Lower bounds from spin-reflection positivity for a 12-site piece of the triangular lattice in the attractive Hubbard model

The sites, with one orbital each, lie on a triangular grid:

 1   2   3   4
   5   6   7   8
     9      10  11  12

The 20 nearest-neighbour bonds are 1–2–3–4, 5–6–7–8, 10–11–12, 1–5, 2–5, 2–6, 3–6, 3–7, 4–7, 4–8, 5–9, 6–9, 7–10, 8–10 and 8–11. The Hamiltonian is H = −t Σ hᵢⱼ + U Σ nᵢ↑nᵢ↓, where hᵢⱼ = Σσ (c†ᵢσ cⱼσ + h.c.) hops along a bond. Here t = 1 and U = −6, so energies are in units of t.

E(N) is the lowest energy of this finite lattice model with N electrons. We certify E(10) and its even neighbours.

Bounds are rounded outwards (lower ones down, upper ones up), unless marked ≈. Differences and percentages come from the printed numbers, and errors marked < are rounded up.

Every multiplet of 10 electrons has a state with five of each spin. Its amplitudes form a 792×792 matrix W, indexed by the up and down occupations a and b. H acts as L(W) = TW + WT + D∘W, where T is the one-body operator for five spinless fermions, ∘ multiplies entries and D(a, b) = −6a·b. So D is minus a Gram matrix.

Replacing a Hermitian W by |W| can't raise that term and changes no other, so some lowest state has W₀ ⪰ 0 (Lieb). If W ≻ 0 and L(W) ⪰ eW, then E(10) tr(W₀W) = tr(W₀L(W)) ≥ e tr(W₀W). This matrix form of Barta's bound needs only 792×792 factorizations for 627,264 amplitudes. The one-electron levels are −3.804, −2.792, −1.474, −0.656, −0.412, 0.082, 0.777, 1.174, 1.433, 1.559, 1.942 and 2.171. W = 1 has L(W) = 2T − 30, so the lowest five give e ≈ 2×(−9.138) − 30 = −48.276. The best determinant found gives −35.44083 and a converged Lanczos vector −37.39236. Errors below are measured from the latter, as shares of the correlation energy between the two, 1.95153.

The matrix exp(−βT) is a number-projected BCS state, and multiplying its entries by exp(−gD), a Gutzwiller factor, keeps it positive. With tr W² = 1 and δ = 10⁻⁷ added to the diagonal, the largest e and the Rayleigh quotient bracket E(10) (a dash is below −100):

β | g = 0 | g = 0.05 | g = 0.1 | g = 0.2 | g = 0.3
0.15 | [−42.1, −34.8] | [−43.3, −33.9] | [−44.4, −33.0] | [−46.0, −31.8] | [−47.0, −31.0]
0.3 | [−43.0, −36.50] | [−40.1, −36.0] | [−41.5, −35.1] | [−44.0, −33.3] | [−45.7, −31.9]
0.4 | [−66, −36.51] | [−38.7, −36.65] | [−40.2, −36.0] | [−42.9, −34.1] | [−44.9, −32.4]
0.7 | [–, −35.1] | [−55, −36.68] | [−38.5, −37.06] | [−40.8, −35.6] | [−43.4, −33.6]
1.5 | [–, −32.6] | [−84, −35.2] | [−50, −36.66] | [−42.3, −36.54] | [−42.3, −34.5]
3 | [–, −31.6] | [−99, −34.3] | [−69, −36.0] | [−55, −36.46] | [−50, −34.7]

The best lower bound here, at β = 0.7 and g = 0.1, errs by 57%, and the best upper bound, at the same point, by 17%. Lanczos vectors grown from W = 1 needn't be positive, so δ is tuned for their lower bounds.

steps | least eigenvalue of W | δ | E(10) ≥ | error | E(10) ≤ | error
4 | −0.01 | 0.03 | −40.19 | 143% | −36.515 | 45%
8 | −0.005 | 0.03 | −39.77 | 122% | −37.187 | 11%
12 | −0.005 | 0.03 | −42.01 | 237% | −37.334 | 3.0%
16 | −0.001 | 0.01 | −41.87 | 229% | −37.374 | 0.94%
24 | −2×10⁻⁴ | 0.003 | −39.92 | 130% | −37.39137 | 0.051%
32 | −2×10⁻⁵ | 3×10⁻⁴ | −38.15 | 39% | −37.39227 | 0.0046%
48 | 3×10⁻⁶ | 10⁻⁵ | −37.469 | 3.9% | −37.39236 | <0.0006%

After 130 Lanczos steps, W's eigenvalues begin 0.565, 0.277, 0.271, 0.229 and 0.201. With δ = 10⁻⁹ it proves −37.39237 ≤ E(10) ≤ −37.39236, in 9.8 s. Other sectors go the same way.

N | size of W | free electrons | E(N) ≥ | E(N) ≤ | E(N) − E(N − 2)
4 | 66 | −13.192 | −17.7528 | −17.7527 | –
6 | 220 | −16.140 | −24.8074 | −24.8073 | [−7.0547, −7.0545]
8 | 495 | −17.452 | −31.2132 | −31.2131 | [−6.4059, −6.4057]
10 | 792 | −18.276 | −37.3924 | −37.3923 | [−6.1793, −6.1791]
12 | 924 | −18.112 | −43.1988 | −43.1987 | [−5.8065, −5.8063]
14 | 792 | −16.558 | −48.5421 | −48.5420 | [−5.3434, −5.3432]

So at N = 10 the next pair costs 0.3726 to 0.3730 more than the last, against 0.988 for free electrons.